9 to 68 fermions held together by a power-law potential

N identical fermions move in the three-dimensional continuum at zero total momentum, with H = Σpᵢ²/2m + Σv(rᵢⱼ) over all pairs and v(r) = −1/√r. Units are ħ = m = 1. They have two spin states. Bound the bottom E of the spectrum when these hold 5 + 4, 9 + 4 or 35 + 33 particles.

Bounds are rounded outwards (lower ones down, upper ones up), with each boson energy in the summary rounded up. Gaps come from the printed numbers.

Pairs. At zero total momentum H is the sum over pairs of ap² + v with a = 2/N (Hall–Post), so an even pair is above that operator's lowest even level, and an odd pair above its lowest odd one (0 if there is none). Even pairs outnumber odd ones by at most Σ(column − row) over the Young diagram whose columns are the spin populations.
Stars. H is also half the sum, over each choice of a central particle, of the others moving independently around it in ap² + v with a = 1/(N − 1) (Lévy-Leblond). They must fill its levels by Pauli's rule. Let Fₙ be the sum of the lowest n states; labels such as 1p count the levels within a partial wave. A spin state with n particles then contributes [(N − n)Fₙ + nFₙ₋₁]/2.
Upper bounds come from determinants of oscillator orbitals, the lowest being exp(−r²/2s), filled in the order x, y, z, xx, xy, xz, yy, …. With Q quanta, their internal kinetic energy is (Q + (3/2)(N − 1))/2s, and their potential energy is a sum of Talmi integrals Iₖ, the means of v in the densities r²ᵏ exp(−r²/2s). As v is concave in r², any tangent α + λr² lies above it, and that solvable problem bounds E from the same side (envelope theory).

N = 5 + 4. At a = 2/9 the even and odd levels are at least −0.7232 and −0.4732. The diagram gives −12, so at least 24 of the 36 pairs are odd, and E ≥ 12 × (−0.7232) + 24 × (−0.4732) ≥ −20.04. At a = 1/8 the lowest states are at or above −0.8761 (1s), −0.5733 (1p ×3) and −0.5265 (2s), so E ≥ 2 F₅ + 5 F₄ + 2 F₃ = 2 × (−3.1225) + 5 × (−2.5960) + 2 × (−2.0227) ≥ −23.28. The determinant has Q = 8 and ⟨H⟩ = 10/s + (143/16)I₀ + (353/16)I₁ + (17/16)I₂ + (63/16)I₃. At s = 1.73, I₀, I₁, … ≈ −0.7499, −0.6249, −0.5624, −0.5223, so ⟨H⟩ ≈ 5.78 − 23.14 and E ≤ −17.36. The tangent at r = 3.13 has α ≈ −0.7065 and λ ≈ 0.01442, so E ≤ 36α + 20√(18λ) ≤ −15.24.

N = 9 + 4. At a = 2/13 the even and odd levels are at least −0.8175 and −0.5349. The diagram gives −38, so at least 58 of the 78 pairs are odd, and E ≥ 20 × (−0.8175) + 58 × (−0.5349) ≥ −47.38. At a = 1/12 the lowest states are at or above −1.0029 (1s), −0.6562 (1p ×3), −0.6026 (2s) and −0.5072 (1d ×5), so E ≥ 2 F₉ + 4.5 F₈ + 4.5 F₄ + 2 F₃ = 2 × (−5.6029) + 4.5 × (−5.0957) + 4.5 × (−2.9715) + 2 × (−2.3153) ≥ −52.14. The determinant has Q = 16 and ⟨H⟩ = 17/s + (27/2)I₀ + (99/2)I₁ − (19/2)I₂ + (49/2)I₃. At s = 1.31, I₀, I₁, … ≈ −0.8039, −0.6699, −0.6029, −0.5599, so ⟨H⟩ ≈ 12.98 − 52.00 and E ≤ −39.02. The tangent at r = 2.9 has α ≈ −0.7340 and λ ≈ 0.01746, so E ≤ 78α + 34√(26λ) ≤ −34.34.

N = 35 + 33. At a = 1/34 the even and odd levels are at least −1.420 and −0.929. The diagram gives −1090, so at least 1684 of the 2278 pairs are odd, and E ≥ 594 × (−1.420) + 1684 × (−0.929) ≥ −2408. At a = 1/67 the lowest states are at or above −1.780 (1s), −1.165 (1p ×3), −1.070 (2s), −0.900 (1d ×5), −0.853 (2p ×3), −0.803 (3s), −0.748 (1f ×7), −0.719 (2d ×5), −0.689 (3p ×3), −0.657 (4s) and −0.647 (1g ×9), so E ≥ 16.5 F₃₅ + 17.5 F₃₄ + 17.5 F₃₃ + 16.5 F₃₂ = 16.5 × (−28.997) + 17.5 × (−28.350) + 17.5 × (−27.703) + 16.5 × (−27.056) ≥ −1906. The determinant has Q = 202 and ⟨H⟩ ≈ 151.25/s − 1454.18/s^(1/4). At s = 0.311, ⟨H⟩ ≈ 486.33 − 1947.28 and E ≤ −1460. The tangent at r = 1.79 has α ≈ −0.9343 and λ ≈ 0.05832, so E ≤ 2278α + 302.5√(136λ) ≤ −1276.

Summary. The first bound puts every pair in the even level. The gap is between the best lower bound and the upper one, relative to the size of the lower bound.
N | no Pauli rule | parity | stars | upper bound | gap
5 + 4 | −26.04 | −20.04 | −23.28 | −17.36 | 13% (parity)
9 + 4 | −63.77 | −47.38 | −52.14 | −39.02 | 18% (parity)
35 + 33 | −3235 | −2408 | −1906 | −1460 | 23% (stars)
Subtracting the energy of a Gaussian state of as many bosons proves that antisymmetry costs at least −20.04 + 25.27 = 5.23 for N = 9, −47.38 + 61.91 = 14.53 for N = 13 and −1906 + 3138 = 1232 for N = 68.